Bounding an observable with 2-RDM conditions: 8 electrons in 7 orbitals of the molecule O=C[SiH3] with its O–C–Si–H5 dihedral at 180°

The molecule CH₄OSi (SMILES O=C[SiH3]), turned about its C–Si bond so that the dihedral O–C–Si–H5 is 180° (from 121°). Bond lengths in Å: C–Si 1.92; Si–H5, Si–H6 1.46. We keep 8 electrons in 7 localized RHF/6-31G* orbitals, and freeze the other 24. Filled in the mean field: 1 = sp(O), 2 = σ(C–Si), 3 = σ(Si–H5), 4 = σ(Si–H6). Empty: 5 = σ*(C–Si), 6 = σ*(Si–H5), 7 = σ*(Si–H6).

H = Σ h_pq E_pq + ½ Σ (pq|rs)(E_pq E_rs − δ_qr E_ps), where E_pq = a_p†a_q + b_p†b_q, and a and b annihilate up and down electrons. Our bounds are for this finite model, defined by these rounded integrals, with h_pq = h_qp, (pq|rs) = (qp|rs) = (rs|pq) and all others zero. Repulsion integrals under 10 were replaced by their mean field. All energies are in millihartree.
h11 = −2838, h22 = −2920, h33 = −2527, h44 = −2564, h55 = −2115, h66 = −1928, h77 = −1937, h12 = 22, h14 = −1, h15 = −29, h23 = −61, h24 = −59, h25 = −26, h26 = −19, h27 = −47, h34 = −64, h35 = 62, h36 = −115, h37 = −66, h45 = 87, h46 = −66, h47 = −86, h56 = 29, h57 = 47, h67 = −60
(11|11) = 883, (11|22) = 262, (11|33) = 136, (11|44) = 158, (11|55) = 234, (11|66) = 157, (11|77) = 163, (22|22) = 638, (22|33) = 274, (22|44) = 271, (22|55) = 466, (22|66) = 300, (22|77) = 296, (33|33) = 592, (33|44) = 269, (33|55) = 296, (33|66) = 497, (33|77) = 295, (44|44) = 591, (44|55) = 298, (44|66) = 297, (44|77) = 501, (55|55) = 406, (55|66) = 310, (55|77) = 309, (66|66) = 466, (66|77) = 312, (77|77) = 473
(25|25) = 100, (26|26) = 13, (27|27) = 12, (35|35) = 17, (36|36) = 115, (37|37) = 16, (45|45) = 18, (46|46) = 17, (47|47) = 117, (56|56) = 23, (57|57) = 22, (67|67) = 21
(11|15) = 29, (11|25) = 43, (11|26) = −14, (11|36) = 14, (11|45) = −13, (11|56) = −12, (11|57) = −18, (22|25) = 95, (22|26) = −15, (22|27) = −12, (22|35) = −31, (22|36) = 42, (22|45) = −31, (22|47) = 42, (22|56) = −42, (22|57) = −38, (22|67) = −13, (33|25) = −38, (33|26) = 31, (33|36) = −83, (33|46) = 33, (33|47) = 43, (33|57) = 19, (33|67) = 24, (44|25) = −40, (44|27) = 30, (44|36) = 43, (44|37) = 33, (44|47) = −83, (44|56) = 19, (44|67) = 20, (55|25) = 45, (55|35) = −12, (55|36) = 40, (55|45) = −12, (55|47) = 39, (55|56) = −17, (55|57) = −16, (66|25) = −35, (66|26) = 21, (66|36) = −65, (66|46) = 20, (66|47) = 42, (66|67) = 13, (77|25) = −37, (77|27) = 21, (77|36) = 41, (77|37) = 21, (77|47) = −69, (77|67) = 11
(25|26) = −18, (25|27) = −15, (25|56) = −14, (25|57) = −11, (27|57) = −10, (35|56) = 16, (36|37) = 11, (37|67) = 13, (45|57) = 16, (46|67) = 14

We want two-sided bounds on A = E54, the one-electron density matrix element between σ(Si–H6) and σ*(C–Si), in the lowest singlet. Which conditions matter for it? The variational 2-RDM (two-electron reduced density matrix) lower bound, or bootstrap, is a semidefinite program. Its unknowns are the one- and two-body moments (expectation values), and it minimizes ⟨H⟩ under conditions that the true state meets. The moments that it finds, the minimizer, need not be those of any state. They can be taken real, and averaged over spin rotations. We start with the sum rules ⟨N⟩ = 8, ⟨E_pq N⟩ = 8⟨E_pq⟩ and ⟨S²⟩ = 0, and with ⟨O†O⟩ ≥ 0 for every O that removes two electrons (the P condition), adds two (Q) or moves one (G). To bound A, we minimize ⟨A⟩ or ⟨−A⟩ instead, with the ceiling ⟨H⟩ ≤ −13543.22, which is just above the energy of CISD (up to two electrons moved from 2222000). We build several such CI states with the help of the exact eigenvector, and pick one with a small error. At each step we try further conditions, going on to larger ones, up to a limit, if none gains much. We shortlist them by their results, and from that list keep the cheapest that narrows the range at least two thirds as much as the best. Tables also give the gain in the energy bound.

For orbital 1, say, α1 = a1†a1, β1 = b1†b1, α1′ = 1 − α1, n1 = E11, m1 = 2 − n1, S1 is its spin, and z1 and d1 project on zero and double occupation. A configuration lists the number of electrons in each orbital. We compare with a trial state, here the lowest singlet eigenvector, at −13543.673. Its main configurations, with their weights rounded down, are 2222000 97.7%, 2220002 0.78%, 2202020 0.75%, 2022200 0.52%, 2022110 0.02%, 2022101 0.02%. Numbers are computed in floating point unless they are called proved. Proved bounds are rounded outwards. Unproved energies and gains can be off by 1 in their last digit, as we round them so that they add up. Working uses the printed numbers, an expectation value given without working uses the unrounded moments, and a 0 may be a small number rounded.

The trial state has ⟨A⟩ = 0.0030. Adding λA to H, made Hermitian, would change its energy by λ⟨A⟩ − ½χλ² to second order, with χ = 1.53 per hartree. So actual states with a small extra energy g can shift ⟨A⟩ by about √(2χg). P, Q and G bound the energy by −13545.261, which is g = 2.041 below the ceiling, and that suggests a range of ±0.0790. Diagonalizing H + λA for all λ shows that actual singlet states within that g shift it by −0.0788 and +0.0789 at most.

Step 1. The range is −0.0774 to 0.0846, a width of 0.1620. We always look at the end that is further from the trial state's value. Here that is the upper end, the minimizer of ⟨−A⟩. We show a few of the moments, rounded, in units of 10⁻⁴. We mostly pick ones that differ a lot from the trial state's, or that A or a test below depends on.
moment | meaning | trial state | minimizer
m2n6 | holes in σ(C–Si) times electrons in σ*(Si–H5) | 10 | 108
m2n7 | holes in σ(C–Si) times electrons in σ*(Si–H6) | 8 | 117
m3m4 | holes in σ(Si–H5) times holes in σ(Si–H6) | 4 | 149
m4n5 | holes in σ(Si–H6) times electrons in σ*(C–Si) | 7 | 167
E54 | an electron from σ(Si–H6) to σ*(C–Si) | 30 | 846
E52² | a pair from σ(C–Si) to σ*(C–Si) | −1456 | −1531
E74E75 | electrons from σ(Si–H6) to σ*(Si–H6) and from σ*(C–Si) to σ*(Si–H6) | −4 | −82
Against the trial state, the minimizer changes the terms of H that move no electrons by +5.27. Among the others, it saves most on moving a pair from σ(C–Si) to σ*(C–Si) (−0.75), then a pair from σ(Si–H5) to σ*(Si–H5) (−0.67), then a pair from σ(Si–H6) to σ*(Si–H6) (−0.54).
With K = n5 + n6 + n7 electrons excited, ⟨K(K − 1)⟩/⟨K⟩ would be 1 for double excitations alone. It is 1.03 in the trial state and 2.27 in the minimizer, whose excitations come in larger bunches.

In the first two steps we search separately for broken equations ⟨[H, E_pq]⟩ = 0, and may reserve a numbered test for one of them, even if other kinds of test promise more. To find the other numbered tests, we scan thousands of simple inequalities at the minimizer, and pick a few that it breaks, favouring short ones with a large estimated gain.

(1) An eigenstate's energy doesn't change to first order when σ*(C–Si) is rotated into σ(Si–H6), so ⟨[H, E45]⟩ = 0. We write out the commutator's largest terms, with the moments as plain numbers, and add the others last.
⟨[H, E45]⟩ = ⟨−671 E54 + 2 − 138 E54E74 + 33 E73E54 − 62 m2 + 31 m2n5 − 59 E52 + …⟩ = −671(0.0846) + 2 − 138(−0.0123) + 33(0.0456) − 62(0.0139) + 31(0.0262) − 59(−0.0137) + 0.9 ≈ −49.91, which is impossible.

Erdahl's T1 condition is ⟨O†O + OO†⟩ ≥ 0 for any sum O of products of three annihilators. The three-body terms cancel.
(2) This tests the amplitude for moving an electron from σ*(C–Si) to σ*(Si–H6) with the T1 operators u = a2a5a6, v = a2a5a7 and w = a2a6a7, writing (u,v) for ⟨u†v + vu†⟩.
(u,u) = ⟨α2α5α6 + α2′α5′α6′⟩ = ⟨½ m2 − ¼ m2n5 − ¼ m2n6 + ¼ n5n6 + ⅓ S2·S5 + ⅓ S2·S6 + ⅓ S5·S6⟩ = ½(139) − ¼(262) − ¼(108) + ¼(113) + ⅓(−1) + ⅓(0) + ⅓(−1) ≈ 4.6
(v,v) = ⟨α2α5α7 + α2′α5′α7′⟩ = ⟨½ m2 − ¼ m2n5 − ¼ m2n7 + ¼ n5n7 + ⅓ S2·S5 + ⅓ S2·S7 + ⅓ S5·S7⟩ = ½(139) − ¼(262) − ¼(117) + ¼(123) + ⅓(−1) + ⅓(0) + ⅓(−3) ≈ 4.2
(w,w) = ⟨α2α6α7 + α2′α6′α7′⟩ = ⟨½ m2 − ¼ m2n6 − ¼ m2n7 + ¼ n6n7 + ⅓ S2·S6 + ⅓ S2·S7 + ⅓ S6·S7⟩ = ½(139) − ¼(108) − ¼(117) + ¼(130) + ⅓(0) + ⅓(0) + ⅓(−1) ≈ 45
(u,v) = ⟨−a7†a6α2′ + a7†a6α5⟩ = ⟨−⅙ E76m2 + ⅙ E76n5 − ⅙ E72E26 − ⅙ E56E75⟩ = −⅙(−40) + ⅙(−36) − ⅙(−21) − ⅙(31) = −1
(u,w) = ⟨a7†a5α2′ − a7†a5α6⟩ = ⟨⅙ E75m2 − ⅙ E75n6 + ⅙ E72E25 + ⅙ E65E76⟩ = ⅙(−26) − ⅙(69) + ⅙(−13) + ⅙(−35) ≈ −23.8
(v,w) = ⟨−a6†a5α2′ + a6†a5α7⟩ = ⟨−⅙ E65m2 + ⅙ E65n7 − ⅙ E62E25 − ⅙ E75E67⟩ = −⅙(−34) + ⅙(62) − ⅙(−16) − ⅙(−22) ≈ 22.3
For O = 3u − 3v + 2w, (O,O) = 9(4.6) + 9(4.2) + 4(45) − 18(−1) + 12(−23.8) − 12(22.3) = −276, which is impossible. The trial state gives 66.

T2 is like T1, but for products of a creator followed by two annihilators.
(3) This tests the amplitude for moving a pair from σ(Si–H5) to σ(Si–H6) with the T2 operators u = E43a6, v = E34a6 and w = E43a5.
(u,u) = ⟨m3 − ½ m3m4 − ½ m3n6 + ½ m4n6 − 2 S3·S4⟩ = 178 − ½(149) − ½(344) + ½(139) − 2(−1) = 3
(v,v) = ⟨m4 − ½ m3m4 + ½ m3n6 − ½ m4n6 − 2 S3·S4⟩ = 217 − ½(149) + ½(344) − ½(139) − 2(−1) = 247
(w,w) = ⟨m3 − ½ m3m4 − ½ m3n5 + ½ m4n5 − 2 S3·S4⟩ = 178 − ½(149) − ½(117) + ½(167) − 2(−1) = 130.5
(u,v) = ⟨E43²⟩ = 53
(u,w) = ⟨−½ E65m3 + ½ E65m4⟩ = −½(−1) + ½(73) = 37
(v,w) = 0
For O = 5u − v − w, (O,O) = 25(3) + 247 + 130.5 − 10(53) − 10(37) + 2(0) = −447.5, which is impossible. The trial state gives 433.

Braces limit O to some orbitals. Three sets in braces give the orbitals for each of O's three factors. Doublet or quartet limits O to that spin. The Brillouin conditions are ⟨[H, E_pq]⟩ = 0, which holds in any eigenstate.
A condition's cost is its number of Lagrange multipliers: one for an equation or inequality, and r(r + 1)/2 for each spin block with r rows, which makes 3724 for P, Q and G.
To search for good orbitals for a type of condition, we estimate the gains of many choices for the end that we look at, solve with up to three of the most promising, and list the best for that end. Other candidates may just take the orbitals of a numbered test. In all we solve with 17 conditions, and list 10. From a long list like this one we also drop some at random, but never the best of all for that end.
condition | cost | energy gain | least ⟨A⟩ | greatest ⟨A⟩ | width
(1) alone | 1 | 0.000 | −0.0195 | 0.0266 | 0.0461
(3) alone | 1 | 0.051 | −0.0767 | 0.0836 | 0.1603
(3) with any coefficients | 6 | 0.052 | −0.0767 | 0.0836 | 0.1603
(2) with any coefficients | 6 | 0.114 | −0.0750 | 0.0823 | 0.1573
Brillouin conditions | 21 | 0.000 | −0.0132 | 0.0204 | 0.0336
T1 on {4,5,6,7} | 220 | 0.333 | −0.0703 | 0.0770 | 0.1473
T1 on {2,5,6,7} | 220 | 0.215 | −0.0725 | 0.0804 | 0.1529
quartet T2 on {4,5,6,7}†{3,6,7}{5,6,7} | 300 | 0.559 | −0.0647 | 0.0721 | 0.1368
doublet T1 on {3}{2,5,6,7}{3,4,5,6,7} | 378 | 0.780 | −0.0610 | 0.0667 | 0.1277
T2 on {6}†{2,4,5}{3,4,5,6,7} | 429 | 0.343 | −0.0705 | 0.0773 | 0.1478
The Brillouin conditions close 0% of the energy gap, but 79% of the range. We keep (1) alone.

Step 2. We look at the upper end, the minimizer of ⟨−A⟩.
moment | meaning | trial state | minimizer
m3n6 | holes in σ(Si–H5) times electrons in σ*(Si–H5) | 314 | 349
m4n5 | holes in σ(Si–H6) times electrons in σ*(C–Si) | 7 | 161
E53 | an electron from σ(Si–H5) to σ*(C–Si) | 4 | −338
E54 | an electron from σ(Si–H6) to σ*(C–Si) | 30 | 266
E74² | a pair from σ(Si–H6) to σ*(Si–H6) | −1780 | −1857
⟨K(K − 1)⟩/⟨K⟩ is 2.39, against 1.03 in the trial state.

(4) An eigenstate's energy doesn't change to first order when σ(Si–H5) is rotated into σ*(C–Si), so ⟨[H, E53]⟩ = 0.
⟨[H, E53]⟩ = ⟨670 E53 − 33 E53E64 + 61 E52 + 64 E54 + 16 E73E54 + 62 m2 − 31 m2n5 + …⟩ = 670(−0.0338) − 33(−0.0581) + 61(−0.0293) + 64(0.0266) + 16(0.0672) + 62(0.015) − 31(0.0279) + 0.72 ≈ −18.95, which is impossible.

(5) This tests the amplitude for moving a pair from σ(Si–H5) to σ(Si–H6) with the T1 operators u = a3b3a6, v = a2b2a6 and w = a4b4a6.
(u,u) = ⟨α3β3α6 + α3′β3′α6′⟩ = ⟨½ n6 + z3 − ½ m3n6⟩ = ½(179) + 89 − ½(349) = 4
(v,v) = ⟨α2β2α6 + α2′β2′α6′⟩ = ⟨½ n6 + z2 − ½ m2n6⟩ = ½(179) + 70 − ½(107) = 106
(w,w) = ⟨α4β4α6 + α4′β4′α6′⟩ = ⟨½ n6 + z4 − ½ m4n6⟩ = ½(179) + 99 − ½(150) = 113.5
(u,v) = ⟨a3†b3†b2a2⟩ = ⟨½ E32²⟩ = ½(43) = 21.5
(u,w) = ⟨a4†b4†b3a3⟩ = ⟨½ E43²⟩ = ½(65) = 32.5
(v,w) = ⟨a4†b4†b2a2⟩ = ⟨½ E42²⟩ = ½(39) = 19.5
For O = 6u − v − w, (O,O) = 36(4) + 106 + 113.5 − 12(21.5) − 12(32.5) + 2(19.5) = −245.5, which is impossible. The trial state gives 174.

T2′ extends T2 by letting each of its two squares add its own single annihilators, on any of the same orbitals, to O. We can ask that a few orbitals have a positive reduced density matrix, with only the electron numbers and spins that the other orbitals can complete. Its higher moments are new unknowns, shared with any other condition on those orbitals. The stability condition is ⟨[O†, [H, O]]⟩ ≥ 0 for every combination O of the E_pq, which keeps N and S and so can't lower the energy.
We solve with 13 conditions, and list 8.
condition | cost | energy gain | least ⟨A⟩ | greatest ⟨A⟩ | width
(4) alone | 1 | 0.000 | −0.0181 | 0.0252 | 0.0433
(5) with any coefficients | 6 | 0.086 | −0.0190 | 0.0257 | 0.0447
Brillouin conditions | 21 | 0.000 | −0.0132 | 0.0204 | 0.0336
density matrix of {3,4,7} | 105 | 0.338 | −0.0174 | 0.0239 | 0.0413
T1 on {3,4}{5,6,7}{5,6,7} | 192 | 0.466 | −0.0164 | 0.0230 | 0.0394
T1 on {2,3,4,6} | 220 | 0.119 | −0.0185 | 0.0252 | 0.0437
T2′ on {4,5,6}†{5,7}{4,5,7} | 573 | 0.262 | −0.0177 | 0.0243 | 0.0420
stability condition | 1225 | 0.000 | −0.0195 | 0.0266 | 0.0461
We keep the Brillouin conditions.

Step 3. We look at the upper end, the minimizer of ⟨−A⟩.
moment | meaning | trial state | minimizer
d6 | σ*(Si–H5) doubly occupied | 79 | 90
m3m4 | holes in σ(Si–H5) times holes in σ(Si–H6) | 4 | 165
m4n6 | holes in σ(Si–H6) times electrons in σ*(Si–H5) | 7 | 159
E54 | an electron from σ(Si–H6) to σ*(C–Si) | 30 | 204
E52² | a pair from σ(C–Si) to σ*(C–Si) | −1456 | −1609
⟨K(K − 1)⟩/⟨K⟩ is 2.43, against 1.03 in the trial state.

(6) This tests the amplitude for moving an electron from σ*(Si–H5) to σ*(Si–H6) with the T2 operators u = b6†b2a6 and v = b7†b2a6.
(u,u) = ⟨β2α6β6′ + β2′α6′β6⟩ = ⟨½ n6 − d6 − ⅔ S2·S6⟩ = ½(182) − 90 − ⅔(−1) ≈ 1.7
(v,v) = ⟨β2α6β7′ + β2′α6′β7⟩ = ⟨½ n6 − ¼ m2n6 + ¼ m2n7 − ¼ n6n7 − ⅓ S2·S6 − ⅓ S2·S7 + ⅓ S6·S7⟩ = ½(182) − ¼(110) + ¼(130) − ¼(153) − ⅓(−1) − ⅓(−1) + ⅓(−1) ≈ 58
(u,v) = ⟨b7†b6β2′ − b7†b6α6⟩ = ⟨−½ n6E76 + ⅙ E76m2 + ⅙ E72E26⟩ = −½(10) + ⅙(−71) + ⅙(−42) ≈ −23.8
For O = 4u + v, (O,O) = 16(1.7) + 58 + 8(−23.8) ≈ −105, which is impossible. The trial state gives 62.

(7) This tests the amplitude for moving a pair from σ(Si–H5) to σ(Si–H6) with the T2 operators u = E43a6, v = E34a6 and w = E75a6.
(u,u) = ⟨m3 − ½ m3m4 − ½ m3n6 + ½ m4n6 − 2 S3·S4⟩ = 185 − ½(165) − ½(356) + ½(159) − 2(0) = 4
(v,v) = ⟨m4 − ½ m3m4 + ½ m3n6 − ½ m4n6 − 2 S3·S4⟩ = 209 − ½(165) + ½(356) − ½(159) − 2(0) = 225
(w,w) = ⟨n7 + ½ n5n6 − ½ n5n7 − ½ n6n7 − 2 S5·S7⟩ = 206 + ½(110) − ½(140) − ½(153) − 2(−4) = 122.5
(u,v) = ⟨E43²⟩ = 71
(u,w) = ⟨E34E75⟩ = 49
(v,w) = ⟨E43E75⟩ = 8
For O = 4u − v − w, (O,O) = 16(4) + 225 + 122.5 − 8(71) − 8(49) + 2(8) = −532.5, which is impossible. The trial state gives 368.

Three-positivity is ⟨O†O⟩ ≥ 0 for every O with terms of degree one and three, with the three-body moments as new unknowns.
We solve with 23 conditions, and list 10.
condition | cost | energy gain | least ⟨A⟩ | greatest ⟨A⟩ | width
density matrix of {3,4,7} | 105 | 0.338 | −0.0117 | 0.0179 | 0.0296
(6) for every choice of orbitals | 210 | 0.077 | −0.0131 | 0.0201 | 0.0332
T2 on {3,4,7}†{6}{3,4,5} | 216 | 0.052 | −0.0121 | 0.0189 | 0.0310
doublet T2 on {5,6}†{5,7}{3,4,7} | 253 | 0.121 | −0.0128 | 0.0192 | 0.0320
T1 on {3,4}{3,6}{4,5,6,7} | 281 | 0.454 | −0.0102 | 0.0174 | 0.0276
T2 on {2,6,7} | 423 | 0.072 | −0.0131 | 0.0199 | 0.0330
T2′ on {3,4,7} | 606 | 0.217 | −0.0126 | 0.0189 | 0.0315
T1 on {3,4,5,6,7} | 875 | 1.076 | −0.0070 | 0.0135 | 0.0205
three-positivity on {3,4,7} | 1094 | 0.337 | −0.0117 | 0.0180 | 0.0297
T2 on {3,4,5,6,7}†{3,4}{5,6,7} | 2295 | 0.894 | −0.0082 | 0.0148 | 0.0230
We keep T1 on {3,4,5,6,7}.

Step 4. We look at the upper end, the minimizer of ⟨−A⟩. The unit is now 10⁻⁵.
moment | meaning | trial state | minimizer
m2m4 | holes in σ(C–Si) times holes in σ(Si–H6) | 26 | 1143
m2n5 | holes in σ(C–Si) times electrons in σ*(C–Si) | 2252 | 2578
n5n7 | electrons in σ*(C–Si) times electrons in σ*(Si–H6) | 43 | 1168
E54 | an electron from σ(Si–H6) to σ*(C–Si) | 304 | 1349
E52² | a pair from σ(C–Si) to σ*(C–Si) | −14556 | −15222
⟨K(K − 1)⟩/⟨K⟩ is 1.91, against 1.03 in the trial state.

(8) This tests the amplitude for moving a pair from σ*(C–Si) to σ*(Si–H5) with the T1 operators u = a2a5b5, v = a2a6b6 and w = a2a7b7.
(u,u) = ⟨α2α5β5 + α2′α5′β5′⟩ = ⟨½ m2 + d5 − ½ m2n5⟩ = ½(1343) + 641 − ½(2578) = 23.5
(v,v) = ⟨α2α6β6 + α2′α6′β6′⟩ = ⟨½ m2 + d6 − ½ m2n6⟩ = ½(1343) + 817 − ½(722) = 1127.5
(w,w) = ⟨α2α7β7 + α2′α7′β7′⟩ = ⟨½ m2 + d7 − ½ m2n7⟩ = ½(1343) + 882 − ½(1153) = 977
(u,v) = ⟨a6†b6†b5a5⟩ = ⟨½ E65²⟩ = ½(425) = 212.5
(u,w) = ⟨a7†b7†b5a5⟩ = ⟨½ E75²⟩ = ½(296) = 148
(v,w) = ⟨a7†b7†b6a6⟩ = ⟨½ E76²⟩ = ½(328) = 164
For O = 12u − 2v − w, (O,O) = 144(23.5) + 4(1127.5) + 977 − 48(212.5) − 24(148) + 4(164) = −4225, which is impossible. The trial state gives 2009.

A triangle inequality says that the probabilities of an occupation pattern on three spin orbitals and of its opposite have a nonnegative sum.
We solve with 19 conditions, and list 10.
condition | cost | energy gain | least ⟨A⟩ | greatest ⟨A⟩ | width
T1 on {2}{5,6,7}{5,6,7} | 51 | 0.057 | −0.0069 | 0.0130 | 0.0199
T1 on {2,5,6,7} | 220 | 0.069 | −0.0068 | 0.0129 | 0.0197
T2 on {2,3,4}†{2,4}{5,7} | 378 | 0.006 | −0.0068 | 0.0130 | 0.0198
quartet T1 | 630 | 0.062 | −0.0065 | 0.0130 | 0.0195
all triangle inequalities | 728 | 0.000 | −0.0070 | 0.0135 | 0.0205
T1 on {2,4,5,6,7} | 875 | 0.203 | −0.0055 | 0.0117 | 0.0172
doublet T1 on {5,6,7}{2,5,6,7}{3,4,5,6,7} | 1128 | 0.208 | −0.0054 | 0.0113 | 0.0167
T2 on {2,3,4,5,6}†{2,7}{4,5,7} | 1865 | 0.092 | −0.0060 | 0.0124 | 0.0184
T1 on {2,3,4,5,6,7} | 2695 | 0.371 | −0.0037 | 0.0099 | 0.0136
T2′ on {2,4,5,7} | 2928 | 0.144 | −0.0058 | 0.0120 | 0.0178
We keep T1 on {2,3,4,5,6,7}.

For comparison, we add whole conditions to P, Q and G in place of ours.
condition | cost | energy gap | width | width with the Brillouin conditions too
all of T1 | 6958 | 0.140 | 0.0853 | 0.0136
all of T2′ | 74781 | 0.004 | 0.0748 | 0.0113

For the conditions that we kept, the Lagrange multipliers write A and −A as constants plus terms with nonnegative expectation values (sum-of-squares certificates, too long to print). Rounding them and the trial state, checking in exact arithmetic and rounding the result outwards proves −0.0038 ≤ ⟨A⟩ ≤ 0.0100.